Forces and potentials from energy bounds for ¹Σ⁺, ³Σ⁺ and ³Π in BeH₂⁴⁺ (line, R = 0.8 bohr)

Two electrons move in the continuum around fixed nuclei: Be, H(1) and H(2) lie on a line in that order, with spacing R, where R = 0.8. In atomic units Ĥ = h₁ + h₂ + 1/r₁₂, with h = −∇²/2 − 4/r_Be − 1/r_H(1) − 1/r_H(2). Energies omit the nuclear repulsion, 1/0.8 + 4/0.8 + 4/1.6 = 8.75. The point group is C∞v, of whose rotations about the z axis only multiples of 45° are used to sort the states. In each of the sectors ¹Σ⁺ (totally symmetric), ³Σ⁺ and ³Π (transforming like x), the levels are E₀ ≤ E₁ ≤ …, with each multiplet counted once. What does an enclosure of E₀ prove about the exact state?

Bounds are rounded outwards (lower ones and ρ down, upper ones up), and the factor 2λ + 2c − s is rounded up. Relative widths come from the printed numbers.

Certified lower bounds on the levels of h include −9.909 (1σ), −4.608 (2σ), −3.450 (1π), −3.083 (3σ), −2.457 (4σ), −2.008 (2π) and −1.675 (3π). Their sums bound the levels of Ĥ, as the repulsion is positive. Bazley's projection, 1/r₁₂ ≥ (Q r₁₂ Q)⁻¹ with Q spanned by the pairs of 44 orbitals, restores part of it:

sector | some low configurations without repulsion | Bazley's E₀ ≥ | Bazley's E₁ ≥
¹Σ⁺ | (1σ)² −19.818, 1σ 2σ −14.517, 1σ 3σ −12.992 | −17.632 | −13.447
³Σ⁺ | 1σ 2σ −14.517, 1σ 3σ −12.992, 1σ 4σ −12.366 | −13.602 | −12.179
³Π | 1σ 1π −13.359, 1σ 2π −11.917, 1σ 3π −11.584 | −12.433 | −11.345

A normalized ψ of K correlated Gaussians has λ = ⟨Ĥ⟩ and r = (Ĥ − λ)ψ. Even with half its kinetic energy, h is certified to stay above −18.8. So with T the electrons' kinetic energy and any s > 0, Ĥ + c ≥ (T + s)/2 for c = 37.6 + s/2. Given ρ ≤ E₁ and μ ≥ ⟨r|(Ĥ + c)⁻¹|r⟩, the weighted Temple inequality bounds λ − E₀ by ε = μ(ρ + c)/(ρ − λ). Where Bazley's bound on E₀ is closer, ε is the distance to that. The part χ of ψ orthogonal to the exact state lies above ρ and has ⟨χ|Ĥ − E₀|χ⟩ ≤ ε, so ‖χ‖² ≤ b = ε/(ρ − λ) and ⟨χ|T|χ⟩ ≤ τ = 2ε + (2λ + 2c − s)b. By hydrogen's inequality ⟨χ|1/r|χ⟩ ≤ ‖χ‖‖∇χ‖, its 1/r₁₂ is at most √(bτ), and its Σ1/r over both electrons twice that. For an operator A ≥ 0, √⟨A⟩ obeys the triangle inequality, so the exact mean lies between the two values (√⟨ψ|A|ψ⟩ ± √⟨χ|A|χ⟩)², once the larger is divided by 1 − b. Each step is rounded outwards, with μ covering the rounding of λ, and each ± has one more unit in its last digit for the rounding of the root before it.

¹Σ⁺ has ρ = −13.447, s = 10 and c = 42.6. Some smaller bases give:

K | λ | μ | ε | b | τ | √(T in ψ) ± √τ | exact T
32 | −17.47707 | 0.00121 | 0.00876 | 0.00218 | 0.106 | 3.688 ± 0.327 | [11.2, 16.2]
64 | −17.477478 | 9.04×10⁻⁵ | 0.000654 | 0.000163 | 0.00787 | 3.6883 ± 0.0889 | [12.9, 14.3]
128 | −17.4775108 | 5.21×10⁻⁶ | 0.0000377 | 9.36×10⁻⁶ | 0.000453 | 3.6883 ± 0.0214 | [13.44, 13.77]

At K = 256 (58 s), λ = −17.47751241 and μ = 8.92×10⁻⁷. Rounding up, ε = 0.00000646, b = 0.00000646/4.03051241 = 1.61×10⁻⁶, τ = 2·0.00000646 + 40.25·1.61×10⁻⁶ = 7.78×10⁻⁵ and √(bτ) = 1.12×10⁻⁵.

A | mean in ψ | its root ± √(bound in χ) | exact mean | relative width
T | 13.603893 | 3.68835 ± 0.00884 | [13.53, 13.67] | 1.0%
1/r₁₂ | 2.178214 | 1.47588 ± 0.00336 | [2.168, 2.189] | 0.96%
Σ1/r_Be | 7.327171 | 2.70687 ± 0.00475 | [7.301, 7.353] | 0.71%
Σ1/r_H(1) | 2.650879 | 1.62815 ± 0.00475 | [2.635, 2.667] | 1.2%
Σ1/r_H(2) | 1.300058 | 1.14020 ± 0.00475 | [1.289, 1.311] | 1.7%

³Σ⁺ has ρ = −12.179, s = 10 and c = 42.6. Some smaller bases give:

K | λ | μ | ε | b | τ | √(T in ψ) ± √τ | exact T
32 | −13.587 | 0.00489 | 0.015 | 0.0107 | 0.544 | 3.259 ± 0.739 | [6.3, 16.2]
64 | −13.5895 | 0.000596 | 0.0125 | 0.00887 | 0.452 | 3.259 ± 0.674 | [6.6, 15.7]
128 | −13.589746 | 4.29×10⁻⁵ | 0.000926 | 0.000657 | 0.0335 | 3.259 ± 0.185 | [9.4, 11.9]

At K = 256 (51 s), λ = −13.589761 and μ = 6.25×10⁻⁶. Rounding up, ε = 0.000135, b = 0.000135/1.410761 = 9.57×10⁻⁵, τ = 2·0.000135 + 48.03·9.57×10⁻⁵ = 0.00487 and √(bτ) = 0.000683.

A | mean in ψ | its root ± √(bound in χ) | exact mean | relative width
T | 10.61998 | 3.2588 ± 0.0699 | [10.16, 11.09] | 8.8%
1/r₁₂ | 0.88035 | 0.9383 ± 0.0263 | [0.831, 0.931] | 11%
Σ1/r_Be | 5.02676 | 2.2420 ± 0.0371 | [4.86, 5.20] | 6.8%
Σ1/r_H(1) | 2.98928 | 1.7290 ± 0.0371 | [2.86, 3.12] | 8.7%
Σ1/r_H(2) | 1.99377 | 1.4120 ± 0.0371 | [1.89, 2.11] | 11%

³Π has ρ = −11.345, s = 10 and c = 42.6 (its Gaussians also reach ³Φ, which Bazley's bound puts above −10.779). Some smaller bases give:

K | λ | μ | ε | b | τ | √(T in ψ) ± √τ | exact T
32 | −12.4180 | 0.00151 | 0.0150 | 0.0140 | 0.736 | 3.127 ± 0.859 | [5, 17]
64 | −12.41868 | 0.000215 | 0.00626 | 0.00584 | 0.307 | 3.127 ± 0.556 | [6.6, 13.7]
128 | −12.41875 | 5.30×10⁻⁵ | 0.00155 | 0.00145 | 0.0762 | 3.127 ± 0.278 | [8.1, 11.7]

At K = 256 (80 s), λ = −12.418771 and μ = 1.28×10⁻⁵. Rounding up, ε = 0.000373, b = 0.000373/1.073771 = 0.000348, τ = 2·0.000373 + 50.37·0.000348 = 0.0183 and √(bτ) = 0.00253.

A | mean in ψ | its root ± √(bound in χ) | exact mean | relative width
T | 9.7810 | 3.127 ± 0.137 | [8.9, 10.7] | 18%
1/r₁₂ | 0.87543 | 0.9356 ± 0.0504 | [0.78, 0.98] | 23%
Σ1/r_Be | 4.90542 | 2.2148 ± 0.0713 | [4.59, 5.23] | 13%
Σ1/r_H(1) | 2.18621 | 1.4786 ± 0.0713 | [1.98, 2.41] | 20%
Σ1/r_H(2) | 1.26731 | 1.1257 ± 0.0713 | [1.11, 1.44] | 26%

The total energy E is E₀ ∈ [λ − ε, λ] plus the centres' own 8.75. The virial theorem gives the force on a uniform stretch, −R dE/dR = E + ⟨T⟩:

state | E | E + ⟨T⟩ | dE/dR | the frame tends to
¹Σ⁺ | [−8.7276, −8.7275] | [4.8024, 4.9425] | [−6.18, −6.00] | expand
³Σ⁺ | [−4.8399, −4.8397] | [5.3201, 6.2503] | [−7.9, −6.6] | expand
³Π | [−3.6692, −3.6687] | [5.2308, 7.0313] | [−8.8, −6.5] | expand

The exact means are ordered (with overlapping ones in braces) as follows.
T: {³Π, ³Σ⁺} < ¹Σ⁺
1/r₁₂: {³Π, ³Σ⁺} < ¹Σ⁺
Σ1/r_Be: {³Π, ³Σ⁺} < ¹Σ⁺
Σ1/r_H(1): ³Π < ¹Σ⁺ < ³Σ⁺
Σ1/r_H(2): {³Π, ¹Σ⁺} < ³Σ⁺